Two-sided bounds on the three lowest P° levels of charges −1, −2, +3 with masses 6, 1, ∞

Particles 1, 2 and 3 have charges −1, −2, +3 and masses 6, 1, ∞, and move in continuous space. With ħ = 1,
H = p₁²/12 + p₂²/2 − 3/r₁ − 6/r₂ + 2/r₁₂,
where r₁ and r₂ are measured from particle 3.
The P° sector has L = 1 and odd parity. Its continuum starts at E∞ = −27, the 1s energy of the pair (1, 3). Enclose its lowest levels E₁ ≤ E₂ ≤ E₃, relative to the binding energies Bₖ = E∞ − Eₖ.

Bounds and the final ranges are rounded outwards (lower ends down, upper ends up). Gaps, shortfalls and percentages in the text come from the printed numbers, unless stated otherwise.

Dropping the repulsion. Removing the positive term 2/r₁₂ lowers every level and leaves the hydrogenic energies −27/n₁² − 18/n₂², of which those with both particles above 1s lie in the continuum. So E₁ ≥ −31.500 (1s2p), E₂ ≥ −29.000 (1s3p), E₃ ≥ −28.125 (1s4p) and E₄ ≥ −27.720 (1s5p). Particle 1's orbital is named first. The radial functions begin 1s ∝ exp(−18r₁), 2p ∝ r₂ exp(−3r₂), 3p ∝ r₂(1 − r₂) exp(−2r₂), 4p ∝ r₂(1 − 1.5r₂ + 0.45r₂²) exp(−1.5r₂) and 5p ∝ r₂(1 − 1.8r₂ + 0.864r₂² − 0.1152r₂³) exp(−1.2r₂).

Bazley's projection. Part of the repulsion can be put back: summed over the lowest j of these states, Cauchy–Schwarz gives 1/r₁₂ ≥ Σ |m⟩(D⁻¹)ₘₙ⟨n| with Dₘₙ = ⟨m|r₁₂|n⟩. For 1s2p, 1s3p, 1s4p and 1s5p,
D ≈ [0.838, −0.294, −0.123, −0.0740; −0.294, 2.09, −0.626, −0.256; −0.123, −0.626, 3.83, −1.06; −0.0740, −0.256, −1.06, 6.08],
2D⁻¹ ≈ [2.57, 0.423, 0.174, 0.0793; 0.423, 1.09, 0.217, 0.0889; 0.174, 0.217, 0.595, 0.115; 0.0793, 0.0889, 0.115, 0.354],
whose diagonal keeps 86%, 82%, 79% and 74% of their mean repulsions 3.00, 1.33, 0.749 and 0.480. Adding such a matrix, unrounded, to the j energies and diagonalizing gives the bounds below, for some of the j tried. States left out keep their energies, and are named in brackets where they set a bound.
j | up to | E₁ ≥ | E₂ ≥ | E₃ ≥ | E₄ ≥
1 | 1s2p | −29.114 | −29.000 (1s3p) | −28.125 (1s4p) | −27.720 (1s5p)
2 | 1s3p | −29.102 | −28.125 (1s4p) | −27.879 | −27.720 (1s5p)
3 | 1s4p | −29.095 | −27.928 | −27.720 (1s5p) | −27.500 (1s6p)
4 | 1s5p | −29.091 | −27.927 | −27.518 | −27.500 (1s6p)
5 | 1s6p | −29.089 | −27.926 | −27.518 | −27.368 (1s7p)
6 | 1s7p | −29.088 | −27.926 | −27.518 | −27.330
14 | 1s15p | −29.085 | −27.924 | −27.517 | −27.329

Temple and Lehmann. Take the bound on E₄ as ρ = −27.329. No level lies between E₃ and ρ, so (H − E₃)(H + 27.329) ≥ 0. Any ψ with ⟨H⟩ < −27.329 and variance σ² then gives E₃ ≥ ⟨H⟩ − σ²/(−27.329 − ⟨H⟩). Temple's bound uses the third Rayleigh–Ritz function, and Lehmann's the function that maximizes the right-hand side, among
ψ = [w₂P(Ω) + w₁P(Ω − 2)] exp(−18r₁ − 1.3r₂) + [w₂P(Ω − 2) + w₁P(Ω − 3)] exp(−18r₁ − 4.8r₂) + [w₂P(Ω − 1) + w₁P(Ω − 2)] exp(−21r₁ − 21r₂),
where wⱼ = xⱼ + iyⱼ, and each P(n) is any polynomial of degree n in r₁, r₂, r₁₂ (absent for n < 0). For φ = w₂ exp(−18r₁ − 1.3r₂), with θᵢ the angle at particle i,
Hφ/φ ≈ −27.845 − 3.4/r₂ + 2/r₁₂,
[H, r₁₂]φ/φ ≈ −13/(6r₁₂) + 3 cos θ₁ + 1.3 cos θ₂ + w₁/(w₂r₁₂),
so a factor 1 + (12/7)r₁₂ cancels φ's pole at r₁₂ = 0. The table gives the Ritz upper bound, that function's variance, the two lower bounds, and the gap from Lehmann to Ritz.
Ω | terms | Ritz | σ² | Temple | Lehmann | gap/B₃ | seconds
1 | 5 | −1.14 | 249 | – | – | – | 0.01
2 | 17 | −27.393 | 1.16 | −46 | −27.92 | 1.1 | 0.04
3 | 43 | −27.493 | 0.148 | −28.40 | −27.532 | 0.078 | 0.1
4 | 89 | −27.5000 | 0.0136 | −27.580 | −27.5014 | 0.0028 | 0.4
5 | 161 | −27.500452 | 7.24e-4 | −27.5047 | −27.500548 | 1.9e-4 | 1
6 | 265 | −27.5004662 | 2.60e-5 | −27.50062 | −27.5004745 | 1.7e-5 | 4
Up to Ω = 1 the Ritz value exceeds −27.329, so no lower bound is given. Interval arithmetic certifies −27.5004745 ≤ E₃ ≤ −27.5004662, and the upper bound gives the scale B₃ ≈ 0.5005.

A certificate of 10 terms:
ψ = (1 − 0.85r₂² + 0.22r₂³) w₂ exp(−18r₁ − 1.3r₂) + (0.019 − 0.12r₁) w₁ exp(−18r₁ − 1.3r₂) + (0.56 + 1.3r₁₂) w₂ exp(−18r₁ − 4.8r₂) + (−0.22) w₁ exp(−18r₁ − 4.8r₂) + (8.6r₂r₁₂ + 5.3r₁r₁₂) w₂ exp(−21r₁ − 21r₂)
has ⟨H⟩ ≈ −27.4881 and σ² ≈ 0.00930. Subtracting 0.00930/0.1591 gives E₃ ≥ −27.547, which is 0.093 B₃ short of the upper bound. Refitting without each term in turn, with unrounded coefficients, multiplies the shortfall by 7.0, 8.2, 8.9, 1.1, 1.1, 2.9, 2.6, 1.2, 1.0, 1.0. With so few terms the bound is still weaker than Bazley's −27.517.

Where the slack in E₃ is. By quadrature, each range of the larger distance holds these shares of the Ritz function's probability and variance:
max(r₁, r₂) | probability at Ω = 4 | σ² at Ω = 2 | σ² at Ω = 4
below 0.03 | < 0.1% | 8.1% | 18.4%
0.03 to 0.4 | 0.4% | 80.6% | 72.8%
0.4 to 6 | 51.4% | 10.6% | 8.1%
6 to 10 | 47.3% | 0.7% | 0.5%
above 10 | 0.9% | < 0.1% | 0.2%

Level 2. The lower bound on E₃, rounded down, now serves as ρ = −27.501, with
ψ = [w₂P(Ω) + w₁P(Ω − 2)] exp(−18r₁ − 1.7r₂) + [w₂P(Ω − 2) + w₁P(Ω − 3)] exp(−18r₁ − 5.5r₂) + [w₂P(Ω − 1) + w₁P(Ω − 2)] exp(−21r₁ − 21r₂). Its first term has Hφ/φ ≈ −28.445 − 2.6/r₂ + 2/r₁₂.
Ω | terms | Ritz | σ² | Temple | Lehmann | gap/B₂ | seconds
1 | 5 | −27.75 | 0.579 | −30.1 | −29.1 | 1.5 | 0.01
2 | 17 | −27.882 | 0.177 | −28.35 | −27.970 | 0.099 | 0.05
3 | 43 | −27.8896 | 0.0155 | −27.930 | −27.8993 | 0.011 | 0.2
4 | 89 | −27.88995 | 6.02e-4 | −27.8915 | −27.89031 | 4.0e-4 | 0.4
5 | 161 | −27.889955 | 5.49e-5 | −27.89010 | −27.890007 | 5.8e-5 | 1
6 | 265 | −27.8899561 | 3.67e-6 | −27.8899656 | −27.8899608 | 5.3e-6 | 4
At Ω = 2, by the unrounded values, Lehmann gives up about 0.0012 in ⟨H⟩ to cut σ² from 0.177 to 0.0335. So −27.8899608 ≤ E₂ ≤ −27.8899561, and the upper bound gives the scale B₂ ≈ 0.8900.

A certificate of 9 terms:
ψ = (1 − 0.4r₂ − 0.12r₁r₂ + 0.12r₁r₁₂ − 0.12r₂³ − 0.00059r₁r₁₂²) w₂ exp(−18r₁ − 1.7r₂) + (−0.81r₂ + r₁₂) w₂ exp(−18r₁ − 5.5r₂) + (−0.15) w₁ exp(−18r₁ − 5.5r₂)
has ⟨H⟩ ≈ −27.8890 and σ² ≈ 0.00955. Subtracting 0.00955/0.388 gives E₂ ≥ −27.914, which is 0.027 B₂ short of the upper bound. Refitted without each term in turn, the shortfall grows by factors of 12, 3.3, 1.0, 1.0, 46, 1.0, 1.5, 2.9, 1.3.

Uncertified moments of three trial functions for E₂, where a cusp is the mean logarithmic slope of ψ at contact:
function | Ritz, Ω = 2 | Lehmann, Ω = 2 | Ritz, Ω = 6
⟨r₁⟩ | 0.08334 | 0.08335 | 0.08334
⟨r₂⟩ | 2.930 | 2.882 | 3.121
⟨r₁₂⟩ | 2.931 | 2.884 | 3.122
⟨1/r₁₂⟩ | 0.4681 | 0.4724 | 0.4446
cusp in r₁ (Kato's value: −18) | −18.00 | −18.00 | −18.00

Level 1. The lower bound on E₂, rounded down, now serves as ρ = −27.89, with
ψ = [w₂P(Ω) + w₁P(Ω − 2)] exp(−18r₁ − 3.4r₂) + [w₂P(Ω − 1) + w₁P(Ω − 2)] exp(−21r₁ − 21r₂). Its first term has Hφ/φ ≈ −32.78 + 0.8/r₂ + 2/r₁₂.
Ω | terms | Ritz | σ² | Temple | Lehmann | gap/B₁ | seconds
0 | 1 | −28.0258 | 8.12 | −88 | −88 | 30 | 0.01
1 | 5 | −28.8590 | 2.43 | −31.4 | −29.47 | 0.31 | 0.01
2 | 16 | −28.9812 | 0.874 | −29.79 | −29.049 | 0.034 | 0.04
3 | 38 | −29.0004 | 0.173 | −29.16 | −29.0089 | 0.0042 | 0.1
4 | 75 | −29.00296 | 0.0283 | −29.029 | −29.00383 | 4.3e-4 | 0.3
5 | 131 | −29.003228 | 0.00314 | −29.0061 | −29.003310 | 4.1e-5 | 0.9
6 | 210 | −29.0032531 | 3.20e-4 | −29.00355 | −29.0032619 | 4.4e-6 | 3
At Ω = 2, by the unrounded values, Lehmann gives up about 0.019 in ⟨H⟩ to cut σ² from 0.874 to 0.0929. So −29.0032619 ≤ E₁ ≤ −29.0032531, and the upper bound gives the scale B₁ ≈ 2.003.

A certificate of 8 terms:
ψ = (1 + 1.5r₂ + 0.3r₁₂ − 2.3r₁r₂ + 2.3r₁r₁₂ + 1.4r₂³) w₂ exp(−18r₁ − 3.4r₂) + (−0.16 + 0.26r₁₂) w₁ exp(−18r₁ − 3.4r₂)
has ⟨H⟩ ≈ −28.9971 and σ² ≈ 0.0377. Subtracting 0.0377/1.1071 gives E₁ ≥ −29.032, which is 0.014 B₁ short of the upper bound. Refitted without each term in turn, the shortfall grows by factors of 28, 7.2, 1.4, 1.5, 1.5, 16, 1.6, 1.5.

Lehmann's bound on E₁ at Ω = 4, with other proved values of ρ, each rounded down, and its shortfall from the upper bound −29.0032531:
level that ρ bounds, and how | ρ | E₁ ≥ | shortfall/B₁
E₂, no repulsion | −29 | −29.59 | 0.29
E₂, Bazley, j = 14 | −27.93 | −29.00392 | 3.3e-4
E₂, as above | −27.89 | −29.00383 | 2.9e-4
Taking E∞ for ρ, as if no level lay between, would return −28.0, which exceeds the upper bound and is false.

Bazley's slack. At j = 14, with an eigenvector of about 0.940 1s2p − 0.333 1s3p − 0.064 1s4p − 0.030 1s5p + …, the bound E₁ ≥ −29.085 falls short of the best upper bound by 0.041 B₁. By the unrounded bounds, adding the single state 2s2p recovers 0.067% of the shortfall, 2p2s 1.1%, 2s3p 0.0020%, 2p3s 0.0036%, 2p3d 0.79% and 3s2p 0.0076%. These gains needn't add, and these states together recover 2.0%.

What follows. Far out, particle 2 feels −4/r, so B = 8/ν² defines an effective quantum number ν. The last 3 columns show how far each lower bound falls short of the best upper one, divided by that level's scale.
k | Bₖ | ν | no repulsion | Bazley | Lehmann
1 | 2.0032531 to 2.0032619 | 1.9983 to 1.9984 | 1.2 | 0.041 | 4.4e-6
2 | 0.8899561 to 0.8899608 | 2.9981 to 2.9983 | 1.2 | 0.038 | 5.3e-6
3 | 0.5004662 to 0.5004745 | 3.9981 to 3.9982 | 1.2 | 0.033 | 1.7e-5